Free energy of the three-state Potts model with couplings of both signs on the bisected hexagonal lattice with two types of bond

The infinite bisected hexagonal lattice has sites A to F in each cell (x,y). With a bare letter meaning cell 0, the bonds of type 1 are the translates of A–B, A–C, A–E, A–E(0,−1), A–E(1,−1), A–F(0,−1), B–D(−1,0), C–D, D–E, D–E(1,0), D–E(1,−1) and D–F; those of type 2 are the translates of B–E, B–E(0,−1), C–E, C–E(1,−1), E–F and E–F(−1,0). Each site has one of the colours a, b, c, and δᵢⱼ is 1 for equal colours and 0 otherwise. The Boltzmann weight has a factor (2/5)^δᵢⱼ for each bond of type 1 and (4/3)^δᵢⱼ for each bond of type 2. Z sums these weights on a box of N sites with free boundaries. Bound p = lim (ln Z)/N, which is −βf per site.

Bounds are rounded outwards (lower ones down, upper ones up). Gaps and percentages come from the printed numbers.

Give the states a, b, c independent probabilities (1/77, 38/77, 38/77) on A and D; (2/3, 1/6, 1/6) on B, C and F; (31/33, 1/33, 1/33) on E. By Gibbs–Bogoliubov, p is at least any state's entropy plus its mean log weight, here 0.73004 + 0.21527 ln(2/5) + (7/11) ln(4/3), so p ≥ 0.7158.

Order the sites by y, then x, then letter, and write the weight as a product of one factor W per site, which depends on that site and on a few earlier ones, its shield. Summing over the last site turns its W into a number R(shield), and so on backwards, so each site multiplies Z by between min R and max R. Moving a positive factor from some sites in one W to their translates in another leaves p unchanged, and can make R more even. Each site is numbered 0, and its shield 1, 2, … is the first k of its list, but always includes those before the semicolon, with which it interacts.
A: E(1,−1), F(0,−1), E(0,−1); D(−1,0), F(−1,0), E(−1,0), E(2,−1)
B: A, D(−1,0), E(0,−1); F(−1,0), E(1,−1), E(−1,0), E(2,−1)
C: A, E(1,−1); D(−1,0), F(−1,0), B, E(2,−1), E(−1,0)
D: C, E(1,−1); A, D(−1,0), E(2,−1), F(−1,0), B
E: D, C, B, A, F(−1,0), D(−1,0); E(−1,0)
F: E, D; E(2,−1), E(1,−1), F(1,−1), E(3,−1), E(−1,0)
Shield states are listed up to permuting the colours.

With nothing moved, only the sites that interact with site 0 matter.
A: W = (2/5)^(δ₀₁ + δ₀₂ + δ₀₃), so R(aaa) = 8/125 + 2 = 258/125, R(aab) = R(aba) = R(abb) = 4/25 + 2/5 + 1 = 39/25, R(abc) = 3×2/5 = 6/5.
B: W = (2/5)^(δ₀₁ + δ₀₂) · (4/3)^δ₀₃, so R(aaa) = 16/75 + 2 = 166/75, R(aab) = 4/25 + 4/3 + 1 = 187/75, R(aba) = R(abb) = 8/15 + 2/5 + 1 = 29/15, R(abc) = 2×2/5 + 4/3 = 32/15.
C: W = (2/5)^δ₀₁ · (4/3)^δ₀₂, so R(aa) = 8/15 + 2 = 38/15, R(ab) = 2/5 + 4/3 + 1 = 41/15.
D: W = (2/5)^(δ₀₁ + δ₀₂), so R(aa) = 4/25 + 2 = 54/25, R(ab) = 2×2/5 + 1 = 9/5.
E: W = (2/5)^(δ₀₁ + δ₀₄ + δ₀₆) · (4/3)^(δ₀₂ + δ₀₃ + δ₀₅). The 122 sums run from R(aabbcc) = 3×0.5333 ≈ 1.600 to R(abbaba) = 0.064 + 2.370 + 1 = 3.434.
F: W = (2/5)^δ₀₂ · (4/3)^δ₀₁, so R(aa) = 8/15 + 2 = 38/15, R(ab) = 4/3 + 2/5 + 1 = 41/15.
Hence, rounding outwards, 6/5 × 29/15 × 38/15 × 9/5 × 1.600 × 38/15 ≤ e^(6p) ≤ 258/125 × 187/75 × 41/15 × 54/25 × 3.435 × 41/15, and 0.626 ≤ p ≤ 0.943.

At k = 2, move factors from 2,3 of A to 0,1 of F; 1,2 of C to 0,1 of A; 1,2 of D to 0,2 of C and 1,2 of F to 0,1 of E.
A: W = (2/5)^(δ₀₁ + δ₀₂ + δ₀₃) · (3/4)^δ₂₃ · (6/7)^δ₀₁, so R(aaa) = 0.041 + 2×0.750 = 1.541, R(aab) = R(aba) = 0.137 + 0.400 + 1 = 1.537, R(abb) = 0.257 + 0.120 + 0.750 = 1.127, R(abc) = 0.343 + 2×0.400 = 1.143.
B: W = (2/5)^(δ₀₁ + δ₀₂) · (4/3)^δ₀₃, so R(aaa) = 16/75 + 2 = 166/75, R(aab) = 4/25 + 4/3 + 1 = 187/75, R(aba) = R(abb) = 8/15 + 2/5 + 1 = 29/15, R(abc) = 2×2/5 + 4/3 = 32/15.
C: W = (2/5)^δ₀₁ · (4/3)^δ₀₂ · (7/6)^δ₁₂ · (5/4)^δ₀₂, so R(aa) = 7/9 + 2×7/6 = 28/9, R(ab) = 2/5 + 5/3 + 1 = 46/15.
D: W = (2/5)^(δ₀₁ + δ₀₂) · (4/5)^δ₁₂, so R(aa) = 16/125 + 2×4/5 = 216/125, R(ab) = 2×2/5 + 1 = 9/5.
E: W = (2/5)^(δ₀₁ + δ₀₄ + δ₀₆) · (4/3)^(δ₀₂ + δ₀₃ + δ₀₅) · (5/6)^δ₀₁. The 122 sums run from R(aabbcc) = 0.4444 + 2×0.5333 = 1.511 to R(abbaba) = 0.0533 + 2.3704 + 1 ≈ 3.424.
F: W = (2/5)^δ₀₂ · (4/3)^(2δ₀₁) · (6/5)^δ₁₂, so R(aa) = 64/75 + 2×6/5 = 244/75, R(ab) = 16/9 + 2/5 + 1 = 143/45.
Hence, rounding outwards, 1.127 × 29/15 × 46/15 × 216/125 × 1.511 × 143/45 ≤ e^(6p) ≤ 1.542 × 187/75 × 28/9 × 9/5 × 3.424 × 244/75, and 0.669 ≤ p ≤ 0.914.

Next, arbitrary moved factors are optimized for each side separately, the lower one by a local search. The upper bound is then the Markov entropy decomposition, which replaces the entropy per site by that of a site given its shield. Gaps are relative to Δ = p − 0.5836, the gain over uniformly random states, which is 0.216 at the midpoint of the best bounds.
k | shield states | p ≥ | p ≤ | gap/Δ | time
2 | 138 | 0.740 | 0.890 | 69% | 0.4 s
3 | 147 | 0.743 | 0.873 | 60% | 0.6 s
4 | 192 | 0.764 | 0.846 | 38% | 0.8 s
5 | 327 | 0.764 | 0.838 | 34% | 2 s
6 | 732 | 0.773 | 0.835 | 29% | 11 s
7 | 2,190 | 0.783 | 0.816 | 15% | 13 s

The Bethe approximation, 0.7719, lies 5.1% of Δ below the best lower bound. At k = 5, the upper bound is 0.943 with nothing moved, no better with one-site factors, 0.845 with pairs, 0.839 with triples and 0.838 with four-site factors, as with all factors.

The local distribution that attains the k = 7 upper bound has, uncertified, ⟨δᵢⱼ⟩ = 0.102 on type 1 and ⟨δᵢⱼ⟩ = 0.533 on type 2, against 0.108 and 0.636 in the product state. With the weight (4/3)^(δᵢⱼ) changed to w^(δᵢⱼ), the bounds on p are these.
w | product state ≥ | k = 5 ≥ | k = 5 ≤
11/10 | 0.601 | 0.677 | 0.739
6/5 | 0.651 | 0.716 | 0.782
5/4 | 0.675 | 0.734 | 0.804
4/3 | 0.715 | 0.764 | 0.838
3/2 | 0.795 | 0.828 | 0.906
5/3 | 0.873 | 0.891 | 0.970
5/2 | 1.208 | 1.217 | 1.258